Delsarte–Yudin and Cohn–Woo three-point bounds for 34 axes on ℝP⁹ with the logarithmic repulsion −ln r

N = 34 undirected axes in ℝ¹⁰ act as classical particles. Two at an angle θ have the distance r = sin θ. The energy E sums −ln r over all 561 pairs, and E₀ is its minimum.

Bounds are rounded outwards (lower ones down, upper ones up). The percentages that pairs and triples leave or close come from the printed bounds.

With t = cos²θ, a pair has f(t) = −½ ln(1 − t). The zonal polynomials of ℝP⁹ are P₁ = (10t − 1)/9, P₂ = (56t² − 24t + 1)/33, P₃ = (1344t³ − 1120t² + 210t − 5)/429, P₄ = (8448t⁴ − 10752t³ + 4032t² − 448t + 7)/1287, … By the addition theorem, each structure factor S_k = 1 + (1/17) Σ_pairs P_k(t) is a sum of squares. For h = Σ c_k P_k,
E = 578 c₀ − 17 h(1) + Σ_pairs (f − h) + 17 Σ_(k≥1) c_k S_k,
so E₀ ≥ 578 c₀ − 17 h(1) if h ≤ f and c₁, c₂, … ≥ 0.

Where should h touch f? The uniform moments are ⟨t^j⟩ = 1/10, 1/40, … If S₁ to S_m vanished, a particle's 33 partners would have Σ t^j = 34⟨t^j⟩ − 1 = 12/5, −3/20, … up to j = m. Rule m, the Gauss or Radau quadrature for these sums, puts w partners at each root t of a polynomial. As f's derivatives are nonnegative, its Hermite interpolant there is an h ≤ f. Each has c_k ≥ 0, and proves E₀ ≥ 17 Σ w f. The last column is the rule's own 1 + Σ w P_(m+1)(t), which no real configuration can make negative. All entries are calculated from the unrounded t and w.
m | polynomial | t (w) | f(t) | lower bound | S_(m+1)
1 | 55t − 4 | 0.073 (33) | 0.03775 | 21.179 | 0.55
At m = 2, the rule has a root outside (0, 1). Rule 1 has S₃ = 1.4, S₄ = 0.79, S₅ = 1.1, S₆ = 0.97, S₇ = 1.0, and nothing negative up to k = 12, so by duality those degrees add nothing.

The tangent at t = 0.07 is, to 6 decimals,
h = 0.036285 + 0.537634(t − 0.07)
= −0.001349 + 0.537634t
= 0.052414 + 0.483871 P₁.
Here f − h = (t − 0.07)² f⁽²⁾(ξ)/2 ≥ 0, h(1) = 0.536285 and E₀ ≥ 21.17.

Rule 1 needs equiangular axes with Σ_z (x·z)(z·y) = (17/5) x·y. Among the 32 triangles on a pair, positive minus negative products of cosines would number (7/5)/√t = 5.1913, so 18.5957 would be positive, which isn't an integer. About one particle, each of its partners would see others at azimuthal cosines 0.212 (×18.596), −0.369 (×13.404), so (from the unrounded values) their structure factors on S⁸ would start 0, 0, 0.69, 0.51, 1.41, 1.37.

For three distinct particles x, y, z let u = x·y, v = x·z, p = y·z − uv and q = (1 − u²)(1 − v²). The zonal polynomials of the azimuths about x become Q₀ = 1, Q₁ = p, Q₂ = (9p² − q)/8, Q₃ = (11p³ − 3pq)/8, Q₄ = (143p⁴ − 66p²q + 3q²)/80, Q₅ = (39p⁵ − 26p³q + 3pq²)/16, … Averaged over triples, for i, j of the parity of k, M_k[i, j] = 32⟨u^i v^j Q_k⟩ + ⟨u^(i+j) (1 − u²)^k⟩ is positive semidefinite, by the same addition theorem, and the Gram determinant requires q ≥ p². A semidefinite program adds this up to total degree D, and interval arithmetic verifies its bound (D = 20 lost precision and is left out).
D | moments | nearest shells t (w) with w > 0.06, uncertified | lower bound | seconds
8 | 14 | 0.07 (33) | no gain | 0.4
12 | 33 | 0.07 (33) | no gain | 0.8
16 | 63 | 0.07 (33) | no gain | 1.8

The best of 1000 numerical descents has, numerically, 7 kinds of site, with t from 0.03 to 0.192. Its verified energy gives 21.179 ≤ E₀ ≤ 21.289. Random positions average 32.89, so the correlation energy (the amount that the upper bound saves) is 11.60. Pairs alone leave 0.95% of the correlation energy. Triples close 0% of that at D = 8, 0% at D = 12 and 0% at D = 16, leaving 0.95%.